Weighted cluster bounds for the spinless t–V model on the tetragonal lattice at n = 1/2

Spinless fermions move on an infinite three-dimensional lattice. The bond vectors, in the lattice basis, are of two types:
  α (in the layers): (1,0,0), (0,1,0), with t = 1, V = 1
  β (between layers): (0,0,1), with t = 0.3, V = 0.3
Each site has six bonds.

  H = Σ_bonds [−t T_ij + V q_i q_j],

with T_ij = c†_i c_j + h.c. and q_i = n_i − ½. There are n = 1/2 fermions per site, and e is the ground-state energy per site. How well do clusters of 2 to 14 sites bound e from below?

Bounds are rounded outwards (lower ones down, upper ones up). Unless stated otherwise, gaps and percentages come from the printed numbers.

Single bonds. First write H as a sum of two-site operators h.
  α, 2 per cell: h = −T_12 + q_1 q_2. With N = 0 to 2 fermions the lowest levels are 0.25, −1.25 and 0.25.
  β, 1 per cell: h = −0.3 T_12 + 0.3 q_1 q_2. The levels are 0.075, −0.375 and 0.075.
The minima add, so e ≥ 2 × (−1.25) − 0.375 = −2.8750.

Upper bounds come from trial states. Uncorrelated sites, filled at random, have energy 0. A Hartree–Fock state in a doubled cell (densities that differ by up to 0.68 on equivalent sites) gives e ≤ −1.0003. Separate rods holding 5/9 of the bonds, in matrix-product states of bond dimension 50, give e ≤ −0.8768. A gap is the distance from a lower bound to −1.0003, relative to the energy 1.0003 gained over the uncorrelated sites.

Anderson's clusters. Averaging a ground state over the lattice's symmetries keeps its energy and gives equivalent terms equal means. So if a cluster operator h has the same total coefficient, for each type of term, as one cell of H, then e = ⟨h⟩, which is at least the lowest level λ of h over all sectors of particle number. Particle–hole symmetry makes a chemical potential unnecessary. A cluster's means refer to the lowest state of h, or to a mixture if there are several. The table gives the lower bound on e when each total is shared equally, and when the shares are optimized. Sites are named by position, so 100 is the site at (1,0,0).
row | sites | shape | bonds | largest sector | equal weights | optimized | gap | seconds
(a) | 000 001 010 | path | 1α 1β | 3 | −2.5174 | −2.5174 | 152% | <0.1
(b) | 000 001 010 011 | 4-ring | 2α 2β | 6 | −2.5015 | −2.5015 | 150% | <0.1
(c) | 000 001 010 100 | star | 2α 1β | 6 | −1.7269 | −1.7269 | 73% | <0.1
(d) | 000 001 010 100 110 | 4-ring, one dangling site | 4α 1β | 10 | −1.4672 | −1.4383 | 44% | <0.1
(e) | 001 010 011 021 111 | star | 3α 1β | 10 | −1.4242 | −1.4242 | 42% | <0.1
(f) | 000 001 010 011 100 110 | two 4-rings | 5α 2β | 20 | −1.5604 | −1.3909 | 39% | <0.1
(g) | 011 101 110 111 121 211 | star | 4α 1β | 20 | −1.2596 | −1.2596 | 26% | <0.1
(h) | 001 010 011 021 101 111 121 | two 4-rings, one dangling site | 7α 1β | 35 | −1.4681 | −1.3346 | 33% | <0.1
(i) | 011 101 110 111 112 121 211 | star | 4α 2β | 35 | −1.2399 | −1.2399 | 24% | <0.1
(j) | 000 001 010 011 100 101 110 111 | six 4-rings | 8α 4β | 70 | −1.3732 | −1.3732 | 37% | <0.1
(k) | 011 021 101 110 111 112 121 211 | 4-ring, four dangling sites | 6α 2β | 70 | −1.3136 | −1.2170 | 22% | <0.1
(l) | 001 011 021 101 110 111 121 201 211 | three 4-rings, one dangling site | 10α 1β | 126 | −1.4448 | −1.2075 | 21% | 0.1
(m) | 001 011 021 101 110 111 112 121 211 | two 4-rings, three dangling sites | 8α 2β | 126 | −1.3505 | −1.2006 | 20% | 0.2
(n) | 001 011 021 101 110 111 121 201 211 221 | four 4-rings, one dangling site | 12α 1β | 252 | −1.4184 | −1.1936 | 19% | 0.1
(o) | 001 010 011 021 101 110 111 112 121 211 | three 4-rings, two dangling sites | 9α 3β | 252 | −1.4494 | −1.1969 | 20% | 0.5
(p) | 000 001 010 011 020 021 100 101 110 111 120 121 | eleven 4-rings | 14α 6β | 924 | −1.3182 | −1.2452 | 24% | 0.5
(q) | 011 021 101 110 111 112 120 121 122 131 211 221 | four 4-rings, two dangling sites | 11α 4β | 924 | −1.5533 | −1.1837 | 18% | 0.8
(r) | 001 011 021 031 101 110 111 120 121 131 201 211 221 231 | seven 4-rings | 18α 2β | 3432 | −1.3436 | −1.1696 | 17% | 3
(s) | 010 011 012 021 101 110 111 112 120 121 122 131 211 221 | six 4-rings, two dangling sites | 13α 6β | 3432 | −1.4574 | −1.1828 | 18% | 10
With equal weights (f), (h), (j), (k), (l), (m), (n), (o), (p), (q), (r) and (s) each lose to some smaller cluster. Optimized, (k) with 8 sites beats every equal-weight row. At equal size, optimized (c) beats (b), (e) beats (d), (g) beats (f), (i) beats (h), (k) beats (j), (m) beats (l) and (q) beats (p) despite having fewer bonds.

Number the sites as listed, from 1. Row (d) has bonds α 13 14 35 45, β 12. Its optimized weights round to
  h = −1.16(T_13 + T_14)/2 − 0.84(T_35 + T_45)/2 − 0.3 T_12 + 1.75(q_1 q_3 + q_1 q_4)/2 + 0.25(q_3 q_5 + q_4 q_5)/2 + 0.3 q_1 q_2.
With 0, 1, 2, … fermions the lowest levels are about 0.57, −1.17, −1.438, −1.438, −1.17, 0.57. The proved minimum gives e ≥ −1.4383.

Row (f) has bonds α 13 15 24 36 56, β 12 34. Its optimized weights round to
  h = −0.56 T_13 − 0.87(T_15 + T_36)/2 − 0.12 T_24 − 0.45 T_56 − 0.3(T_12 + T_34)/2 + 0.81 q_1 q_3 + 1.17(q_1 q_5 + q_3 q_6)/2 − 0.19 q_2 q_4 + 0.21 q_5 q_6 + 0.3(q_1 q_2 + q_3 q_4)/2.
The levels are about 0.57, −1.02, −1.386, −1.392, −1.386, −1.02, 0.57. The proved minimum gives e ≥ −1.3923. A separate certificate, not shown, has less rounded coefficients, and its own minimum over all particle numbers gives −1.3909.

Row (m) has bonds α 12 14 23 26 38 46 68 69, β 56 67. In its certificate, h is the sum over rows of the coefficient times the average of the operators.
operators | equal share | mean at equal shares (uncertified) | optimized coefficient, rounded
T_ij on α bonds, total −2:
  T_12, T_23 | 1/4 | 0.56 | −0.1
  T_14, T_38 | 1/4 | 0.69 | −0.12
  T_26 | 1/8 | 0.13 | −0.46
  T_46, T_68 | 1/4 | 0.35 | −0.86
  T_69 | 1/8 | 0.59 | −0.46
q_i q_j on α bonds, total 2:
  q_1 q_2, q_2 q_3 | 1/4 | −0.12 | 0.04
  q_1 q_4, q_3 q_8 | 1/4 | −0.16 | −0.19
  q_2 q_6 | 1/8 | −0.06 | 0.69
  q_4 q_6, q_6 q_8 | 1/4 | −0.08 | 1.17
  q_6 q_9 | 1/8 | −0.16 | 0.29
The terms that leave no choice add −0.3(T_56 + T_67)/2 + 0.3(q_5 q_6 + q_6 q_7)/2.
The levels are about 0.57, −1.199, −1.201, −1.201, −1.180, −1.180, −1.201, −1.201, −1.199, 0.57. The proved minimum gives e ≥ −1.2015. A separate certificate with less rounded coefficients gives −1.2006. Equal weights let ⟨T_14⟩ exceed ⟨T_26⟩ by 0.56, and the optimum brings both to about 0.45.

Reweighting (m) gains 0.1499, or 43% of its gap at equal weights. By the unrounded bounds of separate runs, reweighting only T_ij gives 74% of that gain and only q_i q_j gives 51%.

The gap 0.2003 of (m) splits among the terms of H by the difference of their uncertified means:
term | coefficient per site | mean in the bound | in the best trial state | part of the gap
T_ij on α bonds | −2 | 0.4536 | 0.3284 | 0.250
T_ij on β bonds | −0.3 | 0.1447 | 0.0849 | 0.018
q_i q_j on α bonds | 2 | −0.1125 | −0.1416 | −0.058
q_i q_j on β bonds | 0.3 | −0.0832 | −0.1164 | −0.010

Result: −1.1696 ≤ e ≤ −1.0003, a gap of 17%. The lower bound comes from row (r), by a separate certificate that is not shown.